The hyperfine ground state of a vacancy with 15 nuclei

A spin 1, S₁, has H = Σ A S₁·I (model values, MHz) with 3 × ¹¹B (I = 3/2, A = 24), 3 × ¹⁴N (I = 1, A = 15), 3 × ¹¹B (I = 3/2, A = 6), 3 × ¹¹B (I = 3/2, A = 3) and 3 × ¹⁴N (I = 1, A = 2). Bound the lowest energy E₀.

Bounds are rounded outwards (lower ones down, upper ones up), term by term in the sums for δ. Errors come from the printed bounds.

E₀ is at least the sum of the minima of H's parts, and for spins a ≤ b a dot product lies between −a(b+1) and ab. Nucleus by nucleus, E₀ ≥ −3×24×1×(3/2 + 1) − 3×15×1×(1 + 1) − 3×6×1×(3/2 + 1) − 3×3×1×(3/2 + 1) − 3×2×1×(1 + 1) = −349.5.

Call the groups' total spins S₂ to S₆. A star of bonds has no sign problem, so by Perron–Frobenius the ground state has each at its largest size, K = 3×3/2 = 9/2 for S₂, 3×1 = 3 for S₃, 3×3/2 = 9/2 for S₄, 3×3/2 = 9/2 for S₅ and 3×1 = 3 for S₆. Lieb–Mattis gives its total spin, S = |9/2 + 3 + 9/2 + 9/2 + 3 − 1| = 37/2. The collinear state gives E₀ ≤ −1×(24×9/2 + 15×3 + 6×9/2 + 3×9/2 + 2×3) = −199.5, and group by group E₀ ≥ −24×1×(9/2 + 1) − 15×1×(3 + 1) − 6×1×(9/2 + 1) − 3×1×(9/2 + 1) − 2×1×(3 + 1) = −249.5.

Slice the couplings into nested layers, each with one coupling to a sum of spins S(…):
  9 S₁·S₂ ≥ −9×1×(9/2 + 1) = −49.5
  9 S₁·S(2,3) ≥ −9×1×(15/2 + 1) = −76.5
  3 S₁·S(2,3,4) ≥ −3×1×(12 + 1) = −39
  S₁·S(2,3,4,5) ≥ −1×1×(33/2 + 1) = −17.5
  2 S₁·S(2…6) ≥ −2×1×(39/2 + 1) = −41
So E₀ ≥ −223.5.

Split S₁ into 2 spins 1/2, and minimize each alone. For spin 1/2 and A > 0 the ground state has every group up and the central spin down, mixed with single flip-flops. Its energy is −ΣAK/2 − δ, where the secular equation reads δ = Σ A²K/(2ΣAK + 2δ − A). Here 2ΣAK = 399 and A²K = 24²×9/2 = 2592, 15²×3 = 675, 6²×9/2 = 162, 3²×9/2 = 40.5, 2²×3 = 12. The right side falls with δ, so upper and lower bounds alternate, starting from half the largest A:
  δ ≤ 12 gives δ ≥ 2592/399 + 675/408 + 162/417 + 40.5/420 + 12/421 ≥ 6.496 + 1.654 + 0.388 + 0.096 + 0.028 = 8.662
  δ ≥ 8.662 gives δ ≤ 2592/392.324 + 675/401.324 + 162/410.324 + 40.5/413.324 + 12/414.324 ≤ 6.607 + 1.682 + 0.395 + 0.098 + 0.029 = 8.811
  δ ≤ 8.811 gives δ ≥ 2592/392.622 + 675/401.622 + 162/410.622 + 40.5/413.622 + 12/414.622 ≥ 6.6017 + 1.6806 + 0.3945 + 0.0979 + 0.0289 = 8.8036
  δ ≥ 8.8036 gives δ ≤ 2592/392.6072 + 675/401.6072 + 162/410.6072 + 40.5/413.6072 + 12/414.6072 ≤ 6.6021 + 1.6808 + 0.3946 + 0.098 + 0.029 = 8.8045
So E₀ ≥ −2×(399/4 + 8.8045) = −217.109.

From above, couple spins of sizes a and b to c (a ⊗ b → c), step by step. In a coupled state Sᵢ acts as gᵢS(X) (projection theorem), with g = 1 at first. Joining X to Y adds the energy G times the product S(X)·S(Y), where G = Σ A gᵢgⱼ over the bonds between them:
  Align S(2,3) to 15/2: g = 2/5 for spin 3 and 3/5 for spin 9/2.
  Align S(4,5,6) to 12: g = 1/4 for spin 3 and 3/8 for spin 9/2.
  S₁ with S(2,3), 1 ⊗ 15/2 → 13/2: product (48.75 − 2 − 63.75)/2 = −8.5, G = 24×(3/5) + 15×(2/5) = 20.4, energy −173.4; g scales by (2 − 8.5)/48.75 = −2/15 and 17/15.
  S(1,2,3) with S(4,5,6), 13/2 ⊗ 12 → 37/2: product (360.75 − 48.75 − 156)/2 = 78, G = 6×(−2/15)×(3/8) + 3×(−2/15)×(3/8) + 2×(−2/15)×(1/4) = −31/60, energy −40.3.
So E₀ ≤ −173.4 − 40.3 = −213.7, with S = 37/2.

Diagonalizing 21 states certifies −216.95 ≤ E₀ ≤ −216.94 MHz. Measured from the upper end, and relative to the 17.44 that it gains below the collinear state, the errors are 760% for nuclei, 187% for groups, 38% for layers, 0.97% for δ and 19% for the coupled state. At total Sᶻ = 37/2, ⟨Sᶻ⟩ ≈ −0.913 for S₁, 4.435 for S₂, 2.983 for S₃, 4.496 for S₄, 4.499 for S₅ and 3.000 for S₆.